Gap of an Ising-like XXZ ferromagnet on the checkerboard lattice

Spins ½ sit on the checkerboard lattice (each site has 4 axial bonds and 2 diagonal bonds). H sums a term h over the bonds: P + (1/2)Q on axial bonds and 2P + Q on diagonal bonds, where P projects on |↑↑⟩ − |↓↓⟩ and Q on the singlet. Bound the least nonzero level Δ in the limit of large tori.

All bounds are rounded outwards (lower ones down, upper ones up). The percentage width comes from the printed bounds.

In Pauli matrices, h = 3/8 − (3/8)XX′ + (1/8)YY′ + (1/8)ZZ′ on axial bonds and h = 3/4 − (3/4)XX′ + (1/4)YY′ + (1/4)ZZ′ on diagonal bonds. The two uniform products of |↑⟩ ± |↓⟩ have zero energy, and overlap by 0 per site.

Upper bounds. Call one ground state's spin 0 and the orthogonal spin 1. Then h on axial bonds gives 01 the energy 3/4, with amplitude 1/4 for 01 ↔ 10; h on diagonal bonds gives 01 the energy 3/2, with amplitude 1/2 for 01 ↔ 10. Waves of a few flips become orthogonal to both ground states on large tori. One flip spread evenly over all sites costs 4 × 1 + 2 × 2 = 8. The best one-flip Bloch wave found gives Δ ≤ 5.001.

Lower bounds come from H² ≥ γH. In H², products of disjoint bonds are ≥ 0, and adjacent ones obey {h,h′} ≥ −c(h + h′), with c set by the worse parity sector of three spins:
axial then axial, on ↑↑↑, ↓↓↑, ↓↑↓, ↑↓↓: h + h′ = [[4,−2,0,−2], [−2,3,−1,0], [0,−1,2,−1], [−2,0,−1,3]]/4, {h,h′} = [[8,−6,4,−6], [−6,4,−3,5], [4,−3,2,−3], [−6,5,−3,4]]/16, c = 1/12
axial then diagonal, on ↑↑↑, ↓↓↑, ↓↑↓, ↑↓↓: h + h′ = [[6,−2,0,−4], [−2,4,−2,0], [0,−2,3,−1], [−4,0,−1,5]]/4, {h,h′} = [[8,−6,4,−6], [−6,4,−3,5], [4,−3,2,−3], [−6,5,−3,4]]/8, c = (−16 + √418)/36 ≤ 0.124
diagonal then diagonal, on ↑↑↑, ↓↓↑, ↓↑↓, ↑↓↓: h + h′ = [[4,−2,0,−2], [−2,3,−1,0], [0,−1,2,−1], [−2,0,−1,3]]/2, {h,h′} = [[8,−6,4,−6], [−6,4,−3,5], [4,−3,2,−3], [−6,5,−3,4]]/4, c = 1/6
Also (1/2)h ≤ h² ≤ h on axial bonds and h ≤ h² ≤ 2h on diagonal bonds. So the weakest bonds, the axial ones, are left with γ = 1/2 − 4 × 0.124 − 6 × 1/12 ≈ −0.50, which proves nothing.

Knabe's argument squares the star of bonds at each site, which counts each adjacent pair once and each h² twice. The star of 6 has gap ≥ 0.696. Then the weakest bonds, the diagonal ones, are left with γ = 0.696 + 0.696 − 2 ≈ −0.61, which proves nothing.
The triangles of bonds have gap (17 − √33)/8 ≥ 1.406. Square each instead, correct the count of h², and pay c for the adjacent pairs left over. Then the weakest bonds, the diagonal ones, are left with γ = 2 × 1.406 − 2 − 4 × 0.124 − 2 × 1/6 ≈ −0.017, which proves nothing.

A semidefinite program instead splits H² − γH, sharing out its nearby products and each P and Q among clusters so that every cluster's operator is ≥ 0:
clusters added | shapes so far | unknown weights | Δ ≥ | seconds
three connected sites | 5 | 14 | 1.59 | 0.04
a site with its neighbours and all their mutual bonds | 6 | 44 | 2.85 | 0.2
loops of 3, 4 and 8 sites | 8 | 58 | 4.34 | 0.9
all connected sets of 4 | 23 | 198 | 4.34 | 1
all connected sets of 5 | 78 | 1101 | 4.972 | 6
Without the products of disjoint bonds, the last row would give 2.12.

So 4.972 ≤ Δ ≤ 5.001, a width of 0.58% of the upper bound.